Three polarized electrons on a sphere around a monopole

Three polarized electrons move on a continuous sphere of radius R = 3 bohr, pierced evenly by ten flux quanta (all Landau levels, no Zeeman term). In units of R and ħ²/mR², and with kinetic momenta π, H = Σ½πᵢ² + ΣV over three pairs, with V = 3/r along the chord r. E is the lowest level with L = 2.

Bounds are rounded outwards (lower ones down, upper ones up). Gaps come from the printed numbers.

Shells l = 5, 6, 7, 8, … have energies 2.5, 8.5, 15.5, 23.5, … This symmetry first occurs in the configuration (5)³, and has 1, 2, 3, 3, 5, 2, 3, … multiplets at kinetic energies 7.5, 13.5, 19.5, 20.5, 26.5, 28.5, 32.5, … So r ≤ 2 gives E ≥ 7.5 + 3 × 1.5 = 12.

In Legendre polynomials 1/r = ΣPₖ and r = 4/3 − (4/5)P₁ − (4/21)P₂ − (4/45)P₃ − (4/77)P₄ − … By exchange symmetry and angular momentum J, that state and the first of some other symmetries have these numbers of pairs.
pair | J | ⟨1/r⟩ = ⟨P₀⟩ + ⟨P₁⟩ + … | ⟨r⟩ | L = 2 | L = 3 | L = 0 | L = 5
(5)², antisymmetric | 1 | 1 − 29/36 + 27/52 − 24/91 + 4/39 + … = 1265/2394 | 2750/1449 | 0 | 0 | 0 | 26/55
(5)², antisymmetric | 3 | 1 − 2/3 + 44/169 − 129/8281 − 23/507 + … ≈ 0.55334 | 1.8201 | 40/33 | 4/11 | 0 | 672/715
(5)², antisymmetric | 5 | 1 − 5/12 − 55/676 + 180/1183 − 20/507 + … ≈ 0.60877 | 1.6710 | 28/39 | 25/13 | 3 | 15/26
(5)², antisymmetric | 7 | 1 − 1/18 − 99/338 + 24/1183 + 32/507 + … ≈ 0.72946 | 1.4286 | 153/143 | 102/143 | 0 | 2/143
(5)², antisymmetric | 9 | 1 + 5/12 − 45/676 − 180/1183 − 12/169 + … ≈ 1.1080 | 1.0305 | 0 | 0 | 0 | 285/286
For L = 2, first order is 7.5 + 3 × (0.6707 + 0.4371 + 0.7805), so E ≤ 13.165. Bazley's V ≥ Π(ΠV⁻¹Π)⁻¹Π, with Π projecting on this configuration, puts 1/⟨r⟩ for ⟨1/r⟩, giving 7.5 + 3 × (0.6660 + 0.4297 + 0.7489) ≈ 13.034. The untouched levels start at 13.5, so E ≥ 13.033.

Projecting V + c on all products under a kinetic cut leaves the others above cut − 3c. For example 1/(V + 13.4) ≈ 0.0622 − 0.00850P₁ − 0.00640P₂ − 0.00504P₃ − … Against Rayleigh–Ritz there, relative to the Coulomb shift 5.65:
cut | multiplets | c | lower | upper | gap | time
20.5 | 6 | 2.4 | 13.1422 | 13.1480 | 0.10% | 90 ms
28.5 | 14 | 5.1 | 13.1450 | 13.1462 | 0.021% | 0.37 s
39.5 | 29 | 8.7 | 13.14563 | 13.14598 | 0.0062% | 0.72 s
53.5 | 61 | 13.4 | 13.145818 | 13.145893 | 0.0013% | 1.5 s
At the last cut c = 0 would give 13.145595. Altogether 13.145818 ≤ E ≤ 13.145893. In the trial state's main configurations, the projected (and trial) state has weight 0.998 (0.998) in (5)³ and 0.002 (0.002) in (5)²(6), and its pairs average P₁ ≈ −0.395 (−0.395), P₂ ≈ −0.027 (−0.027) and P₃ ≈ 0.053 (0.053).

The same method encloses those other symmetries' lowest levels.
symmetry | first in | first order | lowest level | against E
L = 3 | (5)³ | 7.5 + 3 × (0.2012 + 1.1707 + 0.5203) ≈ 13.177 | [13.15779, 13.15792] | 0.011897 to 0.012102 above
L = 0 | (5)³ | 7.5 + 3 × (1.8263) ≈ 12.979 | [12.97433, 12.97442] | 0.171398 to 0.171563 below
L = 5 | (5)³ | 7.5 + 3 × (0.2498 + 0.5201 + 0.3512 + 0.0102 + 1.1041) ≈ 14.206 | [14.0095, 14.0150] | 0.863607 to 0.869182 above